Quantum Max Cut on a graph with 7 vertices and 13 edges

On 7 qubits, hᵢⱼ = (1 − SWAPᵢⱼ)/2 projects on a singlet. Bound the top eigenvalue λ of Σ hᵢⱼ over the 13 edges 1–2, 1–6, 2–3, 3–4, 3–5, 3–6, 3–7, 4–5, 4–6, 4–7, 5–6, 5–7, 6–7.

Bounds are rounded outwards (lower ones down, upper ones up). Percentages come from the printed bounds, and the share of λ that the matching achieves is rounded down.

Any state's score bounds λ from below. A maximum cut, {1,3,5,7} | {2,4,6}, misses 3–5, 3–7, 4–6, 5–7, and scores 9/2 as a product state. Singlets on the matching 1–6, 3–7, 4–5 leave 1/4 on the other edges, and score 3 + 10/4 = 5.5.

From above, a star of d edges has Σh ≤ (d+1)/2, so the positive parts of 2⟨h⟩ − 1 form a fractional matching. Its dual, yᵢ + yⱼ ≥ 1 with y = 1/2 on every vertex, gives λ ≤ (13 + 3.5)/2 = 8.25.

Squares of Hermitian operators are nonnegative, and expand by h² = h and {hᵢⱼ, hᵢₖ} = (hᵢⱼ + hᵢₖ − hⱼₖ)/2. Images are under the 12 symmetries generated by (5 7), (4 5) and (1 2)(3 6).
  (4 − 2h₁₂ − 3h₁₆)² = 16 − 9h₁₂ − 12h₁₆ − 3h₂₆, weight 15, 2 images
  (8 − 4(h₃₄ + h₄₆) − 5(h₄₅ + h₄₇))² = 64 − 20(h₃₄ + h₄₆) − 22.5(h₄₅ + h₄₇) − 10(h₃₅ + h₃₇ + h₅₆ + h₆₇) − 8h₃₆ − 12.5h₅₇, weight 4, 3 images
  (5 − 2(h₁₆ + h₃₆ + h₄₆ + h₅₆ + h₆₇))² = 25 − 8(h₁₆ + h₃₆ + h₄₆ + h₅₆ + h₆₇) − 2(h₁₃ + h₁₄ + h₁₅ + h₁₇ + h₃₄ + h₃₅ + h₃₇ + h₄₅ + h₄₇ + h₅₇), weight 11, 2 images
The weighted sum is ≥ 0, with constant 2×15×16 + 3×4×64 + 2×11×25 = 1798. Dropping non-edges, each coefficient of −h should reach 270:
  1–2: 2×15×9 = 270
  1–6, 2–3: 15×12 + 11×8 = 268, short by 2 each
  3–4, 3–5, 3–7, 4–6, 5–6, 6–7: 4×20 + 2×4×10 + 11×2 + 11×8 = 270
  3–6: 3×4×8 + 2×11×8 = 272
  4–5, 4–7, 5–7: 2×4×22.5 + 4×12.5 + 2×11×2 = 274
Since h ≤ 1, λ ≤ (1798 + 4)/270 < 6.6741.

Diagonalization certifies 6.08870 ≤ λ ≤ 6.08871. Measured from the lower end, the stars are 35% off and these squares 9.6%. At level k of a hierarchy, a semidefinite program finds the best sum of squares of degree-k polynomials in Paulis or swaps:
  Pauli level 1 (7 moments): λ ≤ 7.3751, 21% off
  swap level 1 (26 moments): λ ≤ 6.2763, 3.1% off
  Pauli level 2 (26 moments): λ ≤ 6.1909, 1.7% off
  swap level 2 (41 moments, 0.2 s): λ ≤ 6.08871, <0.001% off

Uncertified ⟨h⟩ at swap level 1 (in brackets, one of several top eigenstates, symmetrized), for one edge of each symmetry class: 0.76 (0.64) on 1–2, 0.69 (0.79) on 1–6, 0.36 (0.29) on 3–4, 0.47 (0.64) on 3–6, 0.50 (0.50) on 4–5. The relaxation puts 7.806 on the 21 pairs within {1…7}, where a total spin ≥ 1/2 allows (7 − 1)(7 + 3)/8 = 7.5. That constraint alone gives 6.1461, closing 69% of the gap. Summed before rounding, the relaxation puts 4.143 on 3–4, 3–5, 3–6, 3–7, 4–5, 4–6, 4–7, 5–6, 5–7, 6–7, whose top eigenvalue is ≈ 4.000. That constraint alone gives 6.2413, closing 19% of the gap.

Total spin 7/2 scores 0. For each lower total spin S, the top eigenvalue, and its bound from swap level 1 with ⟨hS²⟩ = S(S+1)⟨h⟩ imposed:
  S = 5/2, irrep [6,1], dimension 7 − 1 = 6: x/2 ≈ 3.151, where x² − 9x + 17 = 0; bound 3.152
  S = 3/2, irrep [5,2], dimension 21 − 7 = 14: x/2 ≈ 5.145, where x³ − 18x² + 91x − 120 = 0; bound 5.187
  S = 1/2, irrep [4,3], dimension 35 − 21 = 14: x/2 ≈ 6.089, where x³ − 29x² + 274x − 842 = 0; bound 6.147
Only S = 1/2 has a bound reaching λ.

By the printed squares alone, the matching achieves 5.5/6.6741 ≥ 82.4% of λ.